Sturmian bounds for HeH₅⁶⁺ as a piece of the triangular lattice

Nuclei 1–6, of charges 1, 1, 1, 1, 1, 2, are fixed in the xy plane at (0,1), (1,0), (1,2), (3,2), (5,2) and (7,2), with x in units of 0.4 and y in units of 0.4√3. An electron in ℝ³, at distances r₁, …, r₆ from them, has H = −½Δ − 1/r₁ − … − 1/r₅ − 2/r₆ in atomic units. We enclose its ground energy E.

Bounds are rounded outwards (lower ones down, upper ones up), and the ratios Mv/v up for E's lower bound and down for its upper one. Gaps and percentages of −E come from the printed bounds.

The point group is Cs, and no two sites are equivalent. The table gives the distances Rᵢⱼ, the potential of the other charges Zⱼ, and ⟨H⟩ (rounded up) in each nucleus's own 1s orbital. Distances, overlaps and matrices are shown rounded, but used unrounded.
site | to 1 | to 2 | to 3 | to 4 | to 5 | to 6 | Σ Zⱼ/Rᵢⱼ | 1s energy
1 | 0 | 0.8 | 0.8 | 1.39 | 2.12 | 2.88 | 4.39 | −3.84
2 | 0.8 | 0 | 1.39 | 1.6 | 2.12 | 2.77 | 3.79 | −3.63
3 | 0.8 | 1.39 | 0 | 0.8 | 1.6 | 2.4 | 4.68 | −4.07
4 | 1.39 | 1.6 | 0.8 | 0 | 0.8 | 1.6 | 5.10 | −4.38
5 | 2.12 | 2.12 | 1.6 | 0.8 | 0 | 0.8 | 5.32 | −4.34
6 | 2.88 | 2.77 | 2.4 | 1.6 | 0.8 | 0 | 3.00 | −4.86
Site 6 gives E ≤ −4.86, and merging all 7 units of charge gives E ≥ −24.5.

In the inner product of −½Δ + k²/2, k/rᵢ = Σₙ Pᵢₙ/n, where Pᵢₙ projects on the n² Sturmians of shell n about site i (hydrogen orbitals, all with exponent k). So H ≥ −k²/2 exactly when K = Σ ZᵢPᵢₙ/n is at most k (Birman–Schwinger). Past shell N, replacing 1/n by 1/(N+1) raises K and gives a lower bound on E, while replacing it by 0 gives an upper bound. As Σₙ Pᵢₙ = 1, either leaves a finite matrix.

For N = 1, K ≤ 3.5 + ½Σ ZᵢPᵢ₁, and that sum's nonzero eigenvalues are those of Mᵢⱼ = S(Rᵢⱼ)Zⱼ, with the overlap S(R) = (1+kR)e^(−kR). For a positive v, the top one lies between the least and greatest (Mv)ᵢ/vᵢ (Collatz–Wielandt). At k = 4.6, S(0.8) = 0.118, S(1.39) = 0.013, S(1.6) = 0.0053, S(2.12) = 0.00063 and the rest are under 0.0005. Here are M and a v:
M | 1 | 2 | 3 | 4 | 5 | 6 | v | Mv/v
1 | 1 | 0.118 | 0.118 | 0.013 | 0.001 | <0.001 | 1 | 1.250
2 | 0.118 | 1 | 0.013 | 0.005 | 0.001 | <0.001 | 1 | 1.137
3 | 0.118 | 0.013 | 1 | 0.118 | 0.005 | <0.001 | 1 | 1.255
4 | 0.013 | 0.005 | 0.118 | 1 | 0.118 | 0.011 | 1 | 1.265
5 | 0.001 | 0.001 | 0.005 | 0.118 | 1 | 0.236 | 1 | 1.361
6 | <0.001 | <0.001 | <0.001 | 0.005 | 0.118 | 2 | 1 | 2.124
So K ≤ 3.5 + 2.124/2 ≤ 4.6, and E ≥ −10.58.
For the upper bound, K ≥ Σ ZᵢPᵢ₁. At k = 2.4, S(0.8) = 0.428, S(1.39) = 0.156, S(1.6) = 0.104, S(2.12) = 0.038, S(2.4) = 0.021, S(2.77) = 0.0099 and S(2.88) = 0.0078. Here are M and a v:
M | 1 | 2 | 3 | 4 | 5 | 6 | v | Mv/v
1 | 1 | 0.428 | 0.428 | 0.156 | 0.038 | 0.016 | 7 | 2.469
2 | 0.428 | 1 | 0.156 | 0.104 | 0.038 | 0.020 | 5 | 2.543
3 | 0.428 | 0.156 | 1 | 0.428 | 0.104 | 0.043 | 10 | 2.439
4 | 0.156 | 0.104 | 0.428 | 1 | 0.428 | 0.208 | 16 | 2.400
5 | 0.038 | 0.038 | 0.104 | 0.428 | 1 | 0.856 | 24 | 2.417
6 | 0.008 | 0.010 | 0.021 | 0.104 | 0.428 | 2 | 30 | 2.408
So K reaches 2.400 ≥ 2.4, and E ≤ −2.88.

More shells, with k tuned, give these bounds in interval arithmetic. Only functions invariant under Cs are needed, as the ground state is positive.
N | functions | tail 7/(N+1) | lower | upper | gap/(−E) | time
1 | 6 | 7/2 | −10.2 | −2.9 | 134% | 30 ms
2 | 24 | 7/3 | −7.12 | −3.82 | 61% | 20 ms
3 | 60 | 7/4 | −6.08 | −4.60 | 27% | 30 ms
4 | 120 | 7/5 | −5.70 | −5.06 | 12% | 30 ms
6 | 336 | 1 | −5.52 | −5.35 | 3.1% | 0.1 s
8 | 720 | 7/9 | −5.485 | −5.419 | 1.2% | 0.5 s
11 | 1716 | 7/12 | −5.471 | −5.445 | 0.48% | 4.6 s
From N = 6 to 11 the gap falls like N^−3.1. The upper bound passes site 6's −4.86 by N = 4. An uncertified Ritz calculation in 303 Gaussians gives −5.461.

A cut only misprices the weight beyond it. Here, uncertified, are the N = 11 trial state's weights ⟨Pᵢₙ⟩ in percent, the Gaussians' ⟨1/rᵢ⟩ = −∂E/∂Zᵢ, and the same derivative of the N = 2 lower bound.
site | n=1 | 2 | 3 | 4 | 5 | 6 | n>6 | ⟨1/rᵢ⟩ | at N=2
1 | 4.5 | 11.0 | 16.9 | 19.6 | 18.2 | 12.2 | 17.6 | 0.599 | 1.14
2 | 2.1 | 7.9 | 17.5 | 23.5 | 20.4 | 12.0 | 16.6 | 0.549 | 1.14
3 | 11.2 | 19.8 | 21.4 | 19.0 | 12.9 | 6.2 | 9.5 | 0.800 | 1.14
4 | 30.1 | 30.1 | 22.7 | 9.0 | 3.5 | 1.5 | 3.1 | 1.20 | 1.19
5 | 44.8 | 31.5 | 16.4 | 3.1 | 2.4 | 0.6 | 1.2 | 1.47 | 1.68
6 | 34.6 | 24.2 | 18.7 | 11.4 | 6.1 | 2.6 | 2.4 | 1.30 | 3.30
So ⟨−½Δ⟩ ≈ −5.461 + 0.599 + 0.549 + 0.800 + 1.20 + 1.47 + 2×1.30 ≈ 1.8. Cutting only some sites from 8 shells to 2 drops the lower bound from −5.485 to −5.785 for {1} (5.5% of −E), −5.784 for {2} (5.5%), −5.704 for {6} (4.0%), −5.701 for {3} (4.0%), −5.567 for {4} (1.5%) and −5.514 for {5} (0.53%).

Changing the charge of {3}, at N = 8:
charge | E
0.25 | [−4.999, −4.913]
0.5 | [−5.146, −5.063]
0.75 | [−5.305, −5.229]
1 | [−5.485, −5.419]
1.25 | [−5.705, −5.651]
1.5 | [−5.993, −5.945]
E is concave in it, with slope −⟨1/r₃⟩. So the chords from 1 to 0.25 and 1.25 prove 0.56 ≤ ⟨1/r₃⟩ ≤ 1.15.